24 free fermions in a polyomino of 15 squares

· · A · B ·
C D E F G H
I J K · · ·
L M N · · ·
O · · · · ·

A to O are unit squares. Spinless fermions fill the lowest 24 levels λₙ of the continuum −∇² in their union, which has hard walls. Bound each level and the total energy. How evenly do they spread?

Bounds are rounded outwards (lower ones down, upper ones up). Gaps and percentages come from the printed bounds.

With area 15, the Li–Yau bound on the sum is 2π×24²/15 ≥ 241.2. Cutting the region into rectangles, and freeing each side that isn't entirely wall, lowers every level. A rectangle's levels are π² times the sum of (half-waves/length)² along x and y:

piece | size | hard on | levels/π²
A, B | 1×1 | left, right, top | 1 + (1/2)² = 5/4; too high: 1 + (3/2)² = 13/4
CDIJLM | 2×3 | left, top | (1/4)² + (1/6)² = 13/144; (1/4)² + (1/2)² = 5/16; (3/4)² + (1/6)² = 85/144; (1/4)² + (5/6)² = 109/144; (3/4)² + (1/2)² = 13/16; (3/4)² + (5/6)² = 181/144; (1/4)² + (7/6)² = 205/144; (5/4)² + (1/6)² = 229/144; (5/4)² + (1/2)² = 29/16; (3/4)² + (7/6)² = 277/144; too high: (5/4)² + (5/6)² = 325/144
E | 1×1 | no side | 0 + 0 = 0; 0 + 1 = 1; 1 + 0 = 1; 1 + 1 = 2; too high: 0 + 2² = 4
F | 1×1 | bottom, top | 0 + 1 = 1; 1 + 1 = 2; too high: 0 + 2² = 4
GH | 2×1 | right, bottom | (1/4)² + (1/2)² = 5/16; (3/4)² + (1/2)² = 13/16; (5/4)² + (1/2)² = 29/16; too high: (1/4)² + (3/2)² = 37/16
KN | 1×2 | right, bottom | (1/2)² + (1/4)² = 5/16; (1/2)² + (3/4)² = 13/16; (1/2)² + (5/4)² = 29/16; too high: (3/2)² + (1/4)² = 37/16
O | 1×1 | left, right, bottom | 1 + (1/2)² = 5/4; too high: 1 + (3/2)² = 13/4

Hard partitions raise every level:

piece | size | levels/π²
A, B, O | 1×1 | 1 + 1 = 2; too high: 1 + 2² = 5
CDEIJKLMN | 3×3 | (1/3)² + (1/3)² = 2/9; (1/3)² + (2/3)² = 5/9; (2/3)² + (1/3)² = 5/9; (2/3)² + (2/3)² = 8/9; (1/3)² + 1 = 10/9; 1 + (1/3)² = 10/9; (2/3)² + 1 = 13/9; 1 + (2/3)² = 13/9; (1/3)² + (4/3)² = 17/9; (4/3)² + (1/3)² = 17/9; 1 + 1 = 2; (2/3)² + (4/3)² = 20/9; (4/3)² + (2/3)² = 20/9; 1 + (4/3)² = 25/9; (4/3)² + 1 = 25/9; (1/3)² + (5/3)² = 26/9; (5/3)² + (1/3)² = 26/9; too high: (2/3)² + (5/3)² = 29/9
FGH | 3×1 | (1/3)² + 1 = 10/9; (2/3)² + 1 = 13/9; 1 + 1 = 2; (4/3)² + 1 = 25/9; too high: (5/3)² + 1 = 34/9

Crouzeix–Raviart levels μₙ on triangles of diameter at most h give 1/λₙ ≤ 1/μₙ + (0.1893h)² (Liu). This proves λ₂₉ ≥ 32.4, which lets the Lehmann–Goerisch method turn 28 piecewise polynomial Ritz functions into lower bounds. Level by level, there are four lower bounds and two upper ones:

n | ≥ cut | ≥ enclosing 6×5 box | ≥ Liu | ≥ Lehmann | ≤ Ritz | ≤ partitioned
1 | 0 | 0.66 | 2.11 | 2.11724 | 2.11725 | 2.20
2 | 0.89 | 1.49 | 4.84 | 4.87545 | 4.87547 | 5.49
3 | 3.08 | 1.85 | 5.46 | 5.47400 | 5.47401 | 5.49
4 | 3.08 | 2.67 | 7.27 | 7.33988 | 7.33991 | 8.78
5 | 3.08 | 2.86 | 8.05 | 8.15278 | 8.15283 | 10.97
6 | 5.82 | 3.82 | 9.86 | 9.92148 | 9.92151 | 10.97
7 | 7.47 | 4.04 | 10.51 | 10.58415 | 10.58418 | 10.97
8 | 8.01 | 4.64 | 10.92 | 10.98679 | 10.98680 | 14.26
9 | 8.01 | 4.78 | 12.85 | 12.95714 | 12.95718 | 14.26
10 | 8.01 | 5.96 | 13.91 | 14.01146 | 14.01149 | 14.26
11 | 9.86 | 6.02 | 14.07 | 14.16469 | 14.16472 | 18.65
12 | 9.86 | 6.59 | 14.96 | 15.06802 | 15.06805 | 18.65
13 | 9.86 | 7.24 | 15.81 | 15.91872 | 15.91875 | 19.74
14 | 12.33 | 7.41 | 17.00 | 17.14902 | 17.14906 | 19.74
15 | 12.33 | 7.93 | 18.47 | 18.63714 | 18.63717 | 19.74
16 | 12.33 | 8.43 | 18.74 | 18.89789 | 18.89792 | 19.74
17 | 12.40 | 8.78 | 19.60 | 19.73920 | 19.73921 | 19.74
18 | 14.05 | 10.14 | 20.86 | 21.03873 | 21.03878 | 21.94
19 | 15.69 | 10.26 | 21.10 | 21.30611 | 21.30622 | 21.94
20 | 17.88 | 10.40 | 23.07 | 23.31200 | 23.31216 | 27.42
21 | 17.88 | 10.70 | 24.81 | 25.07805 | 25.07834 | 27.42
22 | 17.88 | 10.96 | 26.68 | 27.00988 | 27.01043 | 27.42
23 | 18.98 | 11.44 | 26.84 | 27.17294 | 27.17339 | 28.52
24 | 19.73 | 12.33 | 27.64 | 28.00539 | 28.00589 | 28.52

Below, bracketing sums the cut and partitioned columns, and the finer Liu row and the last row sum theirs. The other rows are separate runs. Rows with a polynomial degree use Lehmann–Goerisch and Ritz, on meshes that are plain or graded towards the re-entrant corners. Liu's totals are compared with the last upper bound.

method | size | total ≥ | total ≤ | gap/upper | time
bracketing | 8 and 5 pieces | 248 | 417 | 41% | –
Liu, h = 0.35 | 672 edges | 334.9 | – | 12% | 0.1 s
Liu, h = 0.088 | 11328 edges | 375.4 | – | 0.93% | 2.5 s
degree 2 | 193 functions | no bound, as Ritz value 28 is 33.20 | 394.7 | – | 20 ms
degree 3 | 469 functions | 375.1 | 380.0 | 1.3% | 80 ms
degree 3, graded | 1081 functions | 377.3 | 379.4 | 0.55% | 0.2 s
degree 5, graded | 4861 functions | 378.9181 | 378.9208 | 0.00071% | 0.7 s

A uniform gas would have 1.60 particles per unit area. The trial determinant has these densities, uncertified:

   ·    · 1.13    · 0.97    ·
1.50 1.90 2.13 1.39 1.58 1.14
1.84 2.33 1.90    ·    ·    ·
1.77 1.86 1.44    ·    ·    ·
1.12    ·    ·    ·    ·    ·